Ising model on the Shastry–Sutherland lattice, with J₁, J₂, J₃, J₅, J₇ and h

The infinite Shastry–Sutherland lattice has sites (1,−2), (−2,−1), (2,1), (−1,2), repeated with periods (6,0) and (0,6), with metric R² = x² + y². Each site has a spin σ = ±1, and H = Σ J σᵢσⱼ − Σ h σᵢ, counting each pair once, with couplings labelled by symmetry class.

class | R² | example | pairs per site
1 | 8 | (4,−1) to (2,1) | 1/2
2 | 10 | (2,1) to (−1,2) | 2
3 | 20 | (−2,−1) to (2,1) | 1
5 | 34 | (1,−2) to (−4,1) | 2
7 | 58 | (−5,−2) to (2,1) | 2

Bound the ground-state energy per site, E₀, for (J₁, J₂, J₃, J₅, J₇, h) = (4, 1, 3, 2, 3, 7), (5, 2, 1, 1, −1, 8), (12, 11, −3, 5, −8, 18) and (12, 7, 4, 8, −5, 7).

With spatial averages M = ⟨σ⟩ and C = ⟨σᵢσⱼ⟩, the energy per site is E = (1/2)J₁C₁ + 2J₂C₂ + J₃C₃ + 2J₅C₅ + 2J₇C₇ − hM. An inequality that holds in every state of a small cluster can be averaged over all the cluster's symmetry images. That makes it a linear constraint on these moments in any configuration, periodic or not. Below, a, b, c, … are the values on a cluster's sites, in order, and brackets give the classes of their pairs. Each step adds a constraint that the last optimum violates, and minimizes E again. The steps were picked from a wider search, with the final certificate known.

For (4, 1, 3, 2, 3, 7), E = −7M + 2C₁ + 2C₂ + 3C₃ + 4C₅ + 6C₇. Term by term, E ≥ −24 at the moments (M, C₁, C₂, C₃, C₅, C₇) = (1, −1, −1, −1, −1, −1).
On the pair a (−5,−2), b (2,1) [in class 7], L₁ = ⟨(1−a)(1−b)⟩ = 1 − 2M + C₇ ≥ 0. It was −2 at the last optimum; now linear programming gives E ≥ −17 at (0, −1, −1, −1, −1, −1).
On the triangle a (−2,−1), b (5,2), c (1,4) [bc in class 3; ac in 5; ab in 7], ⟨(a+b+c)²⟩ = 3 + 2C₃ + 2C₅ + 2C₇ ≥ 1, as the sum is odd, so L₂ = 1 + C₃ + C₅ + C₇ ≥ 0. It was −2; now E ≥ −12 at (1, −1, −1, −1, −1, 1).
On (1,−2), (−4,1) [in class 5], L₃ = ⟨(1−a)(1−b)⟩ = 1 − 2M + C₅ ≥ 0. It was −2; now E ≥ −11 at (0, −1, −1, 1, −1, −1).
On (2,1), (−1,2), (1,4) [bc in 1; ab, ac in 2], (a+b+c)² ≥ 1 gives L₄ = 1 + C₁ + 2C₂ ≥ 0. It was −2; now E ≥ −9 at (0, −1, 0, 1, −1, −1).
On (4,−1), (−1,2), (1,4) [bc in 1; ab, ac in 5], (a+b+c)² ≥ 1 gives L₅ = 1 + C₁ + 2C₅ ≥ 0. It was −2; now E ≥ −17/2 at (1/2, −1, 0, −1, 0, 0).
On (4,−1), (2,1) [in class 1], L₆ = ⟨(1−a)(1−b)⟩ = 1 − 2M + C₁ ≥ 0. It was −1; now E ≥ −8 at (1/3, −1/3, −1/3, −1/3, −1/3, −1/3).
On a (4,−1), b (2,1), c (−1,2), d (1,4) [ab, cd in 1; bc, bd in 2; ac, ad in 5], ⟨(a+b+c+d−1)²⟩ = 5 − 8M + 4C₁ + 4C₂ + 4C₅ ≥ 1, so L₇ = 1 − 2M + C₁ + C₂ + C₅ ≥ 0. It was −2/3, but (0, −1, 0, 0, 0, −1) still reaches −8.
On a (2,−5), b (−5,−2), c (1,−2), d (−2,−1), e (2,1), f (−1,2), g (5,2), k (−2,5), add these lines, whose means follow the arrows:
  −2(a + b + g + k) → −8M
  −(ac + bd + eg + fk) → −4C₂
  2(ab + ag + bk + gk) + af + be + ck + dg → 12C₇
Over 2⁸ states the least sum is −8, so L₈ = 2 − 2M − C₂ + 3C₇ ≥ 0. It was −1; now E ≥ −38/5 at (1/5, −3/5, −1/5, −3/5, 1/5, −3/5).
On a (2,−5), b (1,−2), c (−2,−1), d (4,−1), e (2,1), f (−1,2), g (5,2), k (1,4), l (4,5), add:
  −(a + b + d + e + k + l) − 2f → −8M
  de + fk → 2C₁
  be + dg + ef + ek − gl → 3C₂
  ad + bf + el → 3C₃
  df + dk + fl → 3C₅
  2(ag + bl) + af + cg → 6C₇
  ac − bg → 0, in a further class 4, with R² = 32
Over 2⁹ states the least sum is −7, so L₉ = 7 − 8M + 2C₁ + 3C₂ + 3C₃ + 3C₅ + 6C₇ ≥ 0. It was −6/5; now E ≥ −7 at (2/7, −3/7, 1/7, −3/7, −1/7, −3/7).
The certificate is E + 7 = (3/2)L₂ + L₇ + (1/2)L₈ + (1/2)L₉, in which no term is negative. From above, a search of periodic cells suggests σ = −1 only where x ≡ 1 mod 2 (4-site cell). Per cell 0 of 2, 8 of 8, 0 of 4, 8 of 8 and 8 of 8 pairs are antiparallel, and the moments are (0, 1, −1, 1, −1, −1), so E₀ = −7.
Relative to the ordering energy (a uniformly random configuration’s energy minus this one’s), 7, the gap went 243%, 143%, 71%, 57%, 29%, 21%, 14%, 14%, 8.6%, 0, and dropping one constraint reopens it to 18% (L₂), 2.0% (L₇), 4.8% (L₈) or 8.6% (L₉).

For (5, 2, 1, 1, −1, 8), E = −8M + (5/2)C₁ + 4C₂ + C₃ + 2C₅ − 2C₇. With L₁ to L₉, E ≥ −21/2 at (1, 1, −1, −1, 1, 1).
On (2,1), (−1,2) [in class 2], L₁₀ = ⟨(1−a)(1−b)⟩ = 1 − 2M + C₂ ≥ 0. It was −2; now E ≥ −43/6 at (1/3, −1/3, −1/3, −1, 1/3, 1).
On (−2,−1), (2,1) [in class 3], L₁₁ = ⟨(1−a)(1−b)⟩ = 1 − 2M + C₃ ≥ 0. It was −2/3; now E ≥ −13/2 at (1/3, −1/3, −1/3, −1/3, 1/3, 1).
On a (−1,−4), b (1,−2), c (−2,−1), d (4,−1), e (−4,1), f (2,1), g (−1,2), k (5,2), l (1,4), add:
  −4(a + d + e + l) − 8(b + c + f + g) → −48M
  3(ab + ce + df + gl) → 12C₁
  7cg + 4(bc + bf + fg) + 2(ac + bd + eg + fl) + dk → 28C₂
  4(bg + cf) → 8C₃
  2(af + be + cl + dg) + ad + ae + dl + el → 12C₅
  −4ck → −4C₇
  ag + bl + ef − 3gk → 0, in a further class 6, with R² = 36
Over 2⁹ states the least sum is −24, so L₁₂ = 6 − 12M + 3C₁ + 7C₂ + 2C₃ + 3C₅ − C₇ ≥ 0. It was −2; now E ≥ −11/2 at (1/2, 0, 0, 1/2, 0, 1).
On a (8,−5), b (5,−4), c (1,−2), d (7,−2), e (4,−1), f (2,1), g (−1,2), k (5,2), l (1,4), m (−2,5), add:
  2(a + m) − 2(b + d + g + l) − 4(c + e + f + k) → −20M
  2ef + bd + gl → 4C₁
  2(ce + cf + ek + fk) + be + de + fg + fl → 12C₂
  bc + cg + dk + kl → 4C₃
  bf + df + eg + el → 4C₅
  −3(ac + ak + cm + km) → −12C₇
  4ck − 2(ae + fm) → 0, in class 4
Over 2¹⁰ states the least sum is −16, so L₁₃ = 4 − 5M + C₁ + 3C₂ + C₃ + C₅ − 3C₇ ≥ 0. It was −1; now E ≥ −49/10 at (1/2, 0, 0, 3/10, 0, 3/5).
The certificate is E + 49/10 = (1/2)L₆ + (4/5)L₇ + (1/5)L₁₂ + (3/5)L₁₃. Take σ = −1 only where y ≡ 1, 4, 8, 11 mod 15 (20-site cell). Per cell 8 of 10, 24 of 40, 12 of 20, 16 of 40 and 8 of 40 pairs are antiparallel, and the moments are (1/5, −3/5, −1/5, −1/5, 1/5, 3/5), so E₀ = −49/10.
Relative to the ordering energy, 49/10, the gap went 114%, 46%, 33%, 12%, 0, and dropping one constraint reopens it to 12% (L₆), 8.8% (L₇), 5.4% (L₁₂) or 12% (L₁₃). The simpler choice of σ = −1 only where 3x + y ≡ 1, 8 mod 9 (12-site cell) has moments (1/3, −1/3, 0, 0, 0, 2/3), so the certificate's nonzero term is L₁₂ = 1/3, and it lies (1/5)·(1/3) = 1/15 above the lower bound.

For (12, 11, −3, 5, −8, 18), E = −18M + 6C₁ + 22C₂ − 3C₃ + 10C₅ − 16C₇. With L₁ to L₁₃, E ≥ −207/5 at (−1/5, 1, −1, 1, −1, 1).
On (−2,−1), (2,1), (5,2) [bc in 2; ab in 3; ac in 7], (b+c−a)² ≥ 1 gives L₁₄ = 1 + C₂ − C₃ − C₇ ≥ 0. It was −2; now E ≥ −953/33 at (−7/33, 1, −1, −17/33, −1, 17/33).
On (−2,−1), (2,1), (1,4) [bc in 2; ab in 3; ac in 5], (a+b+c)² ≥ 1 gives L₁₅ = 1 + C₂ + C₃ + C₅ ≥ 0. It was −50/33; now E ≥ −783/31 at (5/31, 11/31, −11/31, 1/31, −21/31, 19/31).
On a (1,−2), b (−2,−1), c (4,−1), d (−1,2), e (5,2), f (1,4), g (−2,5), add:
  −(a + b + d + f) − 2c → −6M
  df → C₁
  ab + ac + bd + dg + fg → 5C₂
  −ef → −C₃
  bf + cd + cf → 3C₅
  −(ag + be + eg) → −3C₇
  bc − de → 0, in class 6
Over 2⁷ states the least sum is −5, so L₁₆ = 5 − 6M + C₁ + 5C₂ − C₃ + 3C₅ − 3C₇ ≥ 0. It was −40/31; now E ≥ −1207/49 at (−5/49, −11/49, −19/49, −11/49, −19/49, 41/49).
On a (5,−4), b (1,−2), c (−2,−1), d (4,−1), e (2,1), f (8,1), g (5,2), k (1,4), add:
  −2(a + b + d + e + g + k) → −12M
  2de → 2C₁
  2(ad + bd + be + dg + eg + ek) + bc + fg → 14C₂
  −2(ce + df) → −4C₃
  2(ae + dk) + af + ck → 6C₅
  −3(ac + bf + cg + fk) → −12C₇
  2(ag + bk) − 2(cd + ef) → 0, in class 6
Over 2⁸ states the least sum is −14, so L₁₇ = 7 − 6M + C₁ + 7C₂ − 2C₃ + 3C₅ − 6C₇ ≥ 0. It was −52/49; now E ≥ −67/3 at (0, −1/3, −1/3, −1/3, −1/3, 2/3).
On a (2,−5), b (5,−4), c (1,−2), d (7,−2), e (−2,−1), f (4,−1), g (2,1), k (8,1), l (−1,2), m (5,2), o (1,4), p (−2,5), r (4,5), add:
  a + k − 3(b + d) − 4(c + l + m + o) − 6(f + g) → −32M
  6fg + 4lo + 2bd → 12C₁
  4(cf + cg + fm + gl + gm + go) + 3(bf + df) + 2(lp + op) + ab + ac + dk + el + km + or → 40C₂
  bc + dm − (eg + gr) − 2(af + fk) → −4C₃
  4(fl + fo) + 3(bg + dg) + ad + bk + eo + lr → 18C₅
  −(cr + em) − 2(be + cp + dr + mp) − 4(am + ck) − 5(al + ko) → −28C₇
  2cm − (ae + kr) → 0, in class 4
  2(co + lm) + bm + cd − (ef + fr) − 2(ag + gk) → 0, in class 6
  bl + do − 2ak → 0, in a further class 9, with R² = 72
Over 2¹³ states the least sum is −34, so L₁₈ = 17 − 16M + 6C₁ + 20C₂ − 2C₃ + 9C₅ − 14C₇ ≥ 0. It was −10/3; now E ≥ −311/16 at (1/4, 0, 0, 5/16, −1/2, 9/16).
On the sites of L₂, (a−b+c)² ≥ 1 gives L₁₉ = 1 − C₃ + C₅ − C₇ ≥ 0. It was −3/8; now E ≥ −97/5 at (2/5, 0, 0, 1/5, −1/5, 3/5).
The certificate is E + 97/5 = (1/10)L₁₆ + (1/2)L₁₇ + (9/10)L₁₈ + (1/10)L₁₉. Take σ = −1 only where x − y ≡ 0, 1 mod 5 (20-site cell). Per cell 2 of 10, 24 of 40, 12 of 20, 32 of 40 and 8 of 40 pairs are antiparallel, and the moments are (1/5, 3/5, −1/5, −1/5, −3/5, 3/5), so E₀ = −97/5.
Relative to the ordering energy, 97/5, the gap went 113%, 49%, 30%, 27%, 15%, 0.19%, 0, and dropping one constraint reopens it to 0.34% (L₁₆), 2.5% (L₁₇), 15% (L₁₈) or 0.19% (L₁₉). The simpler choice of σ = −1 only where 3x + y ≡ 1, 8 mod 9 (12-site cell) has moments (1/3, −1/3, 0, 0, 0, 2/3), so the certificate's nonzero terms are L₁₆ = 2/3, L₁₇ = 2/3, L₁₈ = 1/3 and L₁₉ = 1/3, and it lies (1/10)·(2/3) + (1/2)·(2/3) + (9/10)·(1/3) + (1/10)·(1/3) = 11/15 above the lower bound.

For (12, 7, 4, 8, −5, 7), E = −7M + 6C₁ + 14C₂ + 4C₃ + 16C₅ − 10C₇. With L₁ to L₁₉, E ≥ −119/6 at (−1/2, −1/3, −1/3, −1/3, −1/3, 1).
On a (4,−7), b (2,−5), c (5,−4), d (1,−2), e (7,−2), f (−2,−1), g (4,−1), k (10,−1), l (−4,1), m (2,1), o (8,1), p (−1,2), r (5,2), s (1,4), t (4,5), u (2,7), add:
  −2(b + f + o + t) − 4(a + c + d + e + k + l + p + r + s + u) → −48M
  8(ce + ps) + 4(ab + fl + ko + tu) → 32C₁
  5(bc + bd + df + eo + fp + or + rt + st) + 4(ac + cg + dg + dm + eg + ek + gr + lp + mp + mr + ms + su) → 88C₂
  3(cd + dp + er + rs) + 2(bg + fm + go + mt) → 20C₃
  4(ad + ae + be + ck + co + dl + fs + kr + ls + pt + pu + ru) + 3(cm + em + gp + gs) → 60C₅
  −4(bp + cf + et + os) − 11(br + do + dt + fr) → −60C₇
  2(bf + ot) − 4dr → 0, in class 4
  3(cr + de + ds + pr) − 3(bm + fg + gt + mo) → 0, in class 6
  4(ak + lu) − 4(bo + ft) → 0, in class 9
Over 2¹⁶ states the least sum is −84, so L₂₀ = 21 − 12M + 8C₁ + 22C₂ + 5C₃ + 15C₅ − 15C₇ ≥ 0. It was −14/3; now E ≥ −418/23 at (4/23, 7/23, 7/23, −15/23, −15/23, 1).
On a (−1,−4), b (5,−4), c (1,−2), d (7,−2), e (−2,−1), f (4,−1), g (−4,1), k (2,1), l (−1,2), m (5,2), o (1,4), p (7,4), r (4,5), s (2,7), add:
  −(a + b + d + e + g + p + r + s) − 2(f + k + l + o) → −16M
  4bd + 2(fk + lo) → 8C₁
  4(el + or) + 3(ck + km) + bf + ce + df + kl + ko + mr → 20C₂
  2(bc + dm) − (ek + kr) → 2C₃
  6(bk + dk) + 2(eo + fl + fo + lr) + af + ag + ak + cg + fp + go + kp + ls + ms + ps → 30C₅
  −4(be + dr) − 7(cr + em) → −22C₇
  3(bm + cd) − 3(co + lm) → 0, in class 6
  bl + do − 2er → 0, in class 9
Over 2¹⁴ states the least sum is −34, so L₂₁ = 17 − 8M + 4C₁ + 10C₂ + C₃ + 15C₅ − 11C₇ ≥ 0. It was −36/23; now E ≥ −196/11 at (−2/11, 1/11, 1/11, −6/11, −6/11, 1).
On a cluster of 13 sites, optimized weights (not listed), checked on all 2¹³ states, give L₂₂ = 69 − 32M + 22C₁ + 59C₂ + 5C₃ + 45C₅ − 60C₇ ≥ 0. It was −56/11; now E ≥ −406/23 at (4/69, 19/69, −3/23, −16/69, −44/69, 41/69).
The certificate is E + 406/23 = (75/46)L₅ + (209/92)L₁₅ + (33/92)L₁₉ + (31/92)L₂₀ + (11/46)L₂₁ + (3/92)L₂₂. Take σ = −1 only where 2x + 3y ≡ 1, 2, 4, 7, 11, 14, 16, 17, 19, 22, 29, 32, 34, 37, 44, 47 mod 48 (32-site cell). Per cell 6 of 16, 36 of 64, 20 of 32, 52 of 64 and 12 of 64 pairs are antiparallel, and the moments are (0, 1/4, −1/8, −1/4, −5/8, 5/8), so −406/23 ≤ E₀ ≤ −35/2. The gap, (31/92)·(1/4) + (11/46)·(1/4) + (3/92)·(1/4) = 7/46, comes from L₂₀ = 1/4, L₂₁ = 1/4 and L₂₂ = 1/4. The search did not close it.
Relative to the ordering energy, 35/2, the gap went 13%, 3.9%, 1.8%, 0.87%, and dropping one constraint widens it to 16% (L₅), 17% (L₁₅), 1.5% (L₁₉), 2.3% (L₂₀), 1.6% (L₂₁) or 1.8% (L₂₂). The simpler choice of σ = −1 only where x − y ≡ 0, 1 mod 5 (20-site cell) has moments (1/5, 3/5, −1/5, −1/5, −3/5, 3/5), so the certificate's nonzero term is L₅ = 2/5, and it lies (75/46)·(2/5) = 15/23 above the lower bound.

The searches whose results were kept took 6 s.